Casimir bounds for Cr₅Cu₄ as a 9-site fragment of the face-centred cubic lattice

Sites 1, 2, 5, 9 are Cu²⁺ (s = 1/2); sites 3, 4, 6, 7, 8 are Cr³⁺ (s = 3/2). H = Σ J Sᵢ·Sⱼ over 14 bonds (model values, cm⁻¹):
J = 30 on 5–9
J = 16 on 3–6, 4–7
J = −10 on 1–3, 2–4, 5–6, 5–7, 6–9, 7–9, 8–9
J = 8 on 3–8, 4–8, 6–8, 7–8
Bound E₀, the lowest of its 16,384 energies, by splitting H into solvable pieces.

Bounds are rounded outwards (lower ones down, upper ones up). Gaps, the slack and its shares come from the printed numbers.

If H is a sum of pieces, E₀ is at least the sum of their lowest eigenvalues. S(A) sums the spins on the sites A, so S(A)² = Σ s(s+1) + 2Σ Sᵢ·Sⱼ. Two such spins of sizes a and b, coupled to c (written a ⊗ b → c), have S(A)·S(B) = [c(c+1) − a(a+1) − b(b+1)]/2. Images are under (1 2)(3 4)(6 7).

Minimizing each bond, E₀ ≥ −7×10×(1/2)×(3/2) − 2×16×(3/2)×(3/2 + 1) − 4×8×(3/2)×(3/2 + 1) − 30×(1/2)×(1/2 + 1) = −315. That would need S₈·S(3,4,6,7) = −4×3.75 = −15, below its minimum −10.5.

A star is a site with some of its neighbours. A linear program shares the couplings among stars:
  8 S₃·S(6,8) ≥ −8×(3/2)×(3 + 1) = −48; likewise S₄·S(7,8)
  8 S₆·S(3,8) ≥ −8×(3/2)×(3 + 1) = −48; likewise S₇·S(4,8)
  −10 S₁·S₃ ≥ −10×(1/2)×(3/2) = −7.5; likewise S₂·S₄
  −10 S₅·S₆ ≥ −10×(1/2)×(3/2) = −7.5; likewise S₅·S₇
  30 S₅·S₉ ≥ −30×(1/2)×(1/2 + 1) = −22.5
  −10 S₆·S₉ ≥ −10×(3/2)×(1/2) = −7.5; likewise S₇·S₉
  −10 S₈·S₉ ≥ −10×(3/2)×(1/2) = −7.5
Pairs in several pieces get their full J: 2×8 = 16 on 3–6 (and pairs equivalent by symmetry). So E₀ ≥ −2×48 − 2×48 − 2×7.5 − 2×7.5 − 22.5 − 2×7.5 − 7.5 = −267. No weights do better: ⟨Sᵢ·Sⱼ⟩ = 0.75 on 1–3, 2–4, 5–6, 5–7, 6–9, 7–9, 8–9; −3.375 on 3–6, 4–7; −2.625 on 3–8, 4–8, 6–8, 7–8; −0.75 on 5–9 obeys all such inequalities at this energy. But it makes S(3,6,8)² = 11.25 + 2×(−3.375 − 2×2.625) = −6, below its minimum 0.75.

Adding triangles:
  4 S(3,6,8)² ≥ 4×(1/2)×(3/2) = 3; likewise S(4,7,8)²
  −10 S₁·S₃ ≥ −10×(1/2)×(3/2) = −7.5; likewise S₂·S₄
  8 S₃·S₆ ≥ −8×(3/2)×(3/2 + 1) = −30; likewise S₄·S₇
  −10 S₅·S₆ ≥ −10×(1/2)×(3/2) = −7.5; likewise S₅·S₇
  30 S₅·S₉ ≥ −30×(1/2)×(1/2 + 1) = −22.5
  −10 S₆·S₉ ≥ −10×(3/2)×(1/2) = −7.5; likewise S₇·S₉
  −10 S₈·S₉ ≥ −10×(3/2)×(1/2) = −7.5
Pairs in several pieces get their full J: 2×8 = 16 on 3–6 (and pairs equivalent by symmetry). Subtract the squares' s(s+1) terms, 24×3.75 = 90. So E₀ ≥ 2×3 − 2×7.5 − 2×30 − 2×7.5 − 22.5 − 2×7.5 − 7.5 − 90 = −219. Bicliques such as S(5,8)·S(6,7,9) gain nothing.

S(A)², S(B)² and S(A)·S(B) commute, so mixed pieces are solvable too, bonded or not:
  2.4 S₈·S(3,4,6,7) + 0.6 S(3,4,6,7)² is least at 3/2 ⊗ 3 → 3/2: 2.4×(−6) + 0.6×12 = −7.2
  −1.2 S(3,6)·S(4,7) + 0.45 S(3,6)² + 0.45 S(4,7)² is least at 3 ⊗ 3 → 6: −1.2×9 + 0.45×12 + 0.45×12 = 0
  −10 S(5,9)·S(6,7) + 15 S(5,9)² is least at 1 ⊗ 3 → 4: −10×3 + 15×2 = 0
  5.6 S₈·S(3,6) + 6.95 S(3,6)² is least at 3/2 ⊗ 1 → 1/2: 5.6×(−2.5) + 6.95×2 = −0.1 [2 images]
  −10 S₁·S₃ ≥ −10×(1/2)×(3/2) = −7.5; likewise S₂·S₄
  −10 S₈·S₉ ≥ −10×(3/2)×(1/2) = −7.5
Pairs in several pieces get their full J: 1.2 − 1.2 = 0 on 3–4, 3–7, 6–7; 13.9 + 1.2 + 0.9 = 16 on 3–6; 5.6 + 2.4 = 8 on 3–8, 6–8 (and pairs equivalent by symmetry). Subtract the squares' s(s+1) terms, 32×3.75 + 30×0.75 = 142.5. So E₀ ≥ −7.2 − 2×0.1 − 2×7.5 − 7.5 − 142.5 = −172.4.

Any state's mean energy bounds E₀ from above. A collinear state with 5…9 down frustrates 5–9, 6–8, 7–8 and gives −2×36 − 2×18 − 7×7.5 + 7.5 + 2×18 = −117. In a coupled state Sᵢ acts as gᵢS(A) (projection theorem), with g = 1 at first. Joining A to B adds the energy K times the product S(A)·S(B), where K = Σ J gᵢgⱼ over the bonds between them:
  Align S(1,3) to 2: g = 1/4 for s = 1/2 and 3/4 for s = 3/2, inner bonds −10×0.75 = −7.5.
  Align S(2,4) to 2: g = 1/4 for s = 1/2 and 3/4 for s = 3/2, inner bonds −10×0.75 = −7.5.
  S₅ with S₉, 1/2 ⊗ 1/2 → 0: product (0 − 0.75 − 0.75)/2 = −0.75, K = 30, energy −22.5.
  S(2,4) with S₇, 2 ⊗ 3/2 → 1/2: product (0.75 − 6 − 3.75)/2 = −4.5, K = 16×(3/4) = 12, energy −54; g scales by (6 − 4.5)/0.75 = 2 and −1.
  S(2,4,7) with S₈, 1/2 ⊗ 3/2 → 1: product (2 − 0.75 − 3.75)/2 = −1.25, K = 8×(3/2) + 8×(−1) = 4, energy −5; g scales by (0.75 − 1.25)/2 = −1/4 and 5/4.
  S(1,3) with S(2,4,7,8), 2 ⊗ 1 → 2: product (6 − 6 − 2)/2 = −1, K = 8×(3/4)×(5/4) = 7.5, energy −7.5; g scales by (6 − 1)/6 = 5/6 and 1/6.
  S(1,2,3,4,7,8) with S₆, 2 ⊗ 3/2 → 1/2: product (0.75 − 6 − 3.75)/2 = −4.5, K = 16×(5/8) + 8×(5/24) = 35/3, energy −52.5.
So E₀ ≤ −3×7.5 − 22.5 − 54 − 5 − 52.5 = −156.5, with S = 1/2 carried by S(1,2,3,4,6,7,8).

method | certified E₀ | relative gap to −162.98
14 bonds | ≥ −315.00 | 93%
+ 71 stars | ≥ −267.00 | 64%
+ 6 triangles | ≥ −219.00 | 34%
+ 9 bicliques | ≥ −219.00 | 34%
8 pieces as above | ≥ −172.40 | 5.8%
SDP, ⟨O†O⟩ ≥ 0 for O linear in the spins (21 moments, <0.1 s) | ≥ −228.68 | 40%
SDP, O quadratic (297 moments, 0.1 s) | ≥ −167.17 | 2.6%
collinear | ≤ −117.00 | 28%
coupled | ≤ −156.50 | 4.0%
diagonalization (blocks ≤ 512, 0.1 s) | −162.99 to −162.98 | 0

Uncertified ⟨Sᵢ·Sⱼ⟩, averaged over images, in the ground state (coupled state in brackets): 0.71 (0.75) on 1–3, −3.18 (−3.09) on 3–6, −0.99 (−1.41) on 3–8, 0.19 (0.00) on 5–6, −0.56 (−0.75) on 5–9, −0.26 (0.16) on 6–8, 0.04 (0.00) on 6–9, 0.55 (0.00) on 8–9. The last split's slack, −162.98 + 172.4 = 9.42, divides among its pieces by how far their means in that state (from unrounded correlations) exceed their minima:
piece | mean | minimum | share with images
2.4 S₈·S(3,4,6,7) + 0.6 S(3,4,6,7)² | −4.35 | −7.2 | 30%
−10 S₈·S₉ | −5.55 | −7.5 | 21%
5.6 S₈·S(3,6) + 6.95 S(3,6)² | 0.87 | −0.1 | 21%
−10 S(5,9)·S(6,7) + 15 S(5,9)² | 1.16 | 0 | 12%
−10 S₁·S₃ | −7.11 | −7.5 | 8%
−1.2 S(3,6)·S(4,7) + 0.45 S(3,6)² + 0.45 S(4,7)² | 0.73 | 0 | 8%

Diagonalization finds S = 1/2 for the ground state. It puts other total spins, led by 3/2, above −159.64, so at least 3.34 cm⁻¹ higher.